Anticommutation bounds for Ising bonds with mixed axes on a trivalent cage of 3 triangles, 3 pentagons and 3 hexagons

With Pauli matrices X, Y, Z on 14 sites, H is the sum of
XᵢXⱼ on i–j = 1–3, 3–4, 4–5, 5–14, 6–7, 7–8, 8–9, 10–11, 12–14, 13–14
ZᵢZⱼ on i–j = 1–2, 1–6, 2–3, 2–8, 4–10, 5–6, 7–13, 9–10, 9–11, 11–12, 12–13
Bound its lowest eigenvalue E₀.

Bounds, including those on the stars' eigenvalues, are rounded outwards (lower ones down, upper ones up). Percentages come from the printed bounds.

The 21 terms alone give E₀ ≥ −21×1 = −21. If strings P anticommute in pairs, (Σ cP)² = Σ c². Split H into such groups, and add up their minima:
  X₁X₃ + Z₁Z₂ ≥ −√2
  X₃X₄ + Z₂Z₃ ≥ −√2
  X₄X₅ + Z₄Z₁₀ ≥ −√2
  X₅X₁₄ + Z₅Z₆ ≥ −√2
  X₆X₇ + Z₁Z₆ ≥ −√2
  X₇X₈ + Z₂Z₈ ≥ −√2
  X₈X₉ + Z₉Z₁₁ ≥ −√2
  X₁₀X₁₁ + Z₉Z₁₀ ≥ −√2
  X₁₂X₁₄ + Z₁₂Z₁₃ ≥ −√2
  X₁₃X₁₄ + Z₇Z₁₃ ≥ −√2
  Z₁₁Z₁₂ ≥ −1
So E₀ ≥ −10×√2 − 1 ≥ −15.143.

Halving some terms between two groups does better:
  X₁X₃ + Z₁Z₂ ≥ −√2
  X₃X₄ + Z₂Z₃ ≥ −√2
  X₄X₅ + Z₄Z₁₀ ≥ −√2
  X₅X₁₄ + Z₅Z₆ ≥ −√2
  X₆X₇ + Z₁Z₆ ≥ −√2
  X₇X₈ + Z₇Z₁₃ ≥ −√2
  0.5X₈X₉ + Z₂Z₈ ≥ −√1.25
  0.5X₈X₉ + Z₉Z₁₀ ≥ −√1.25
  X₁₀X₁₁ + Z₉Z₁₁ ≥ −√2
  X₁₂X₁₄ + Z₁₁Z₁₂ ≥ −√2
  X₁₃X₁₄ + Z₁₂Z₁₃ ≥ −√2
So E₀ ≥ −9×√2 − 2×√1.25 ≥ −14.964.

Or split H into stars, each with half of each of one site's bonds. Their lowest eigenvalues are at least −1.119 for {1,3…13} and −1.5 for {2,14}, so E₀ ≥ −16.428.

From above, take a stabilizer state with Z₁Z₂ = Z₁Z₆ = Z₂Z₃ = Z₂Z₈ = Z₄Z₁₀ = Z₅Z₆ = Z₇Z₁₃ = Z₉Z₁₀ = Z₉Z₁₁ = Z₁₁Z₁₂ = Z₁₂Z₁₃ = −1. The other 10 terms average 0, as each anticommutes with one of these (X₁X₃ with Z₁Z₂, X₃X₄ with Z₂Z₃, X₄X₅ with Z₄Z₁₀, X₅X₁₄ with Z₅Z₆, X₆X₇ with Z₁Z₆, X₇X₈ with Z₂Z₈, X₈X₉ with Z₂Z₈, X₁₀X₁₁ with Z₄Z₁₀, …). So E₀ ≤ −11×1 = −11.

A Lanczos vector on 16,384 states certifies E₀ ≤ −13.66180. Relative to that upper bound, the groups are 9.5% off, the stars 20% and the stabilizer state 19%. A moment bound minimizes ⟨H⟩ requiring only ⟨O†O⟩ ≥ 0, for O in the span of 1 and:
  the 42 single Paulis (73 moments after symmetry): no gain over −21
  the 21 terms, knowing only which anticommute (Lovász): E₀ ≥ −14.873, 8.9% off
  the terms, with their true products (207 moments): E₀ ≥ −14.873, 8.9% off
  + all strings on a site or bond (578 moments, 0.2 s): E₀ ≥ −14.047, 2.8% off
  + products of touching terms (1132 moments, 1 s): E₀ ≥ −13.738, 0.56% off

Uncertified means of each type of term:
term | Lovász | last relaxation | a ground state
XX | −0.673 | −0.595 | −0.586
ZZ | −0.740 | −0.708 | −0.709